Effective mass along ∇z from the ground state's density, in a hexagonal lattice with space group P6₃/mmc

In the infinite continuum, H = −∇² + (∇²√ρ)/√ρ has ground state √ρ, where

ρ = 1 − 0.3 C₁ − 0.4 C₂
C₁ = cos x + cos y + cos(x − y)
C₂ = [sin x − sin y − sin(x − y)] sin z

The coordinates are the phases of the reciprocal basis vectors, in which ∇² = ∂x² + ∂x∂y + ∂y² + 0.5∂z². For small k along ∇z the lowest band is φ|k|². Bound φ = m/m*, which is also a mean-field condensate's superfluid fraction at this density.

Bounds are rounded outwards (lower ones down, upper ones up). Percentages come from the printed numbers.

For periodic u, the state √ρ exp(iκ(z + u)) has energy κ²J, where J = ⟨ρ|∇(z + u)|²⟩ is a mean over the cell. The best u is exact to order κ², so φ = min J/0.5. Subdividing the cell proves 0.09 ≤ ρ ≤ 2.49, so φ ≥ 0.09. By Cauchy–Schwarz, any conserved current also gives a lower bound. A uniform one gives φ ≥ 1/⟨1/ρ⟩ ≥ 0.68, and straight streamlines (Leggett) the mean of each line's harmonic mean, φ ≥ 0.89. At fixed z, ρ averages to 1, so no u(z) improves on φ ≤ 1.

Any u has a residual r = ∇·ρ∇(z + u), and correcting it would lower J by exactly ⟨r (−∇·ρ∇)⁻¹ r⟩. Replacing ρ there by its extremes puts the minimum between J − R/0.09 and J − R/2.49, where R = ⟨r (−∇²)⁻¹ r⟩. These six waves are needed, with −∇²f = tf:

wave | t | mean square
f₁ = [sin x − sin y − sin(x − y)] cos z | 1.5 | 3/4
f₂ = sin 2z | 2 | 1/2
f₃ = [cos x + cos y + cos(x − y)] sin 2z | 3 | 3/4
f₄ = [sin 2x − sin 2y − sin(2x − 2y)] cos z | 4.5 | 3/4
f₅ = [cos(2x − y) + cos(x − 2y) + cos(x + y)] sin 2z | 5 | 3/4
f₆ = [cos 2x + cos 2y + cos(2x − 2y)] sin 2z | 6 | 3/4

∇z·∇C₁ = 0 and ∇z·∇C₂ = 0.5 f₁. So u = 0 has r = −0.2 f₁ and R = 0.2²×(3/4)/1.5 ≈ 0.02000, giving 0.555 ≤ φ ≤ 0.984, which gains nothing from below. Next vary u in f₁.

−∇·(C₁∇f₁) = −f₁ + (5/4) f₄
−∇·(C₂∇f₁) = (3/4) f₂ − (3/4) f₃ + (5/4) f₅ − (3/4) f₆

With coefficient c₁, J = 0.5 + 0.3 c₁ + 1.35 c₁². Near its minimum, u = −0.11 f₁ has J ≈ 0.4833 and
r = −0.002 f₁ − 0.033 f₂ + 0.033 f₃ − 0.04125 f₄ − 0.055 f₅ + 0.033 f₆.
Then R ≈ 0.00142 (its largest parts being 32% from f₅, 20% from f₄ and 19% from f₃), so 0.935 ≤ φ ≤ 0.966. The best u has the symmetry of ∇z·∇ρ, and all such waves up to a cutoff give:

symmetrized waves in u | J/0.5 ≤ | φ ≥ | φ ≤ | width/(1 − φ) | time
1 with t ≤ 1.5 | 0.967 | 0.934 | 0.966 | 89% | 1 ms
3 with t ≤ 3 | 0.966 | 0.947 | 0.966 | 53% | 0.9 ms
7 with t ≤ 6 | 0.9643 | 0.9623 | 0.9643 | 5.6% | 0.9 ms
16 with t ≤ 11.5 | 0.96413 | 0.96388 | 0.96412 | 0.67% | 0.9 ms
37 with t ≤ 21 | 0.964102 | 0.964088 | 0.964101 | 0.036% | 1 ms
82 with t ≤ 38 | 0.96409950 | 0.96409895 | 0.96409948 | 0.0015% | 2 ms

So 1.03723736 ≤ m*/m ≤ 1.03723794. Second order in ρ − 1 gives 1 − 0.02000/0.5, which is provably too low, by about 11% of 1 − φ. Along ∇x, φ lies in [0.8788, 0.8789], so that direction is heavier.

Changing the modulation gives:

ρ | second order | certified φ
1 − 0.15 C₁ − 0.2 C₂ | 0.9900 | [0.9907, 0.9908]
1 + 0.15 C₁ + 0.2 C₂ | 0.9900 | [0.9884, 0.9885]
1 − 0.3 C₁ | 1 | 1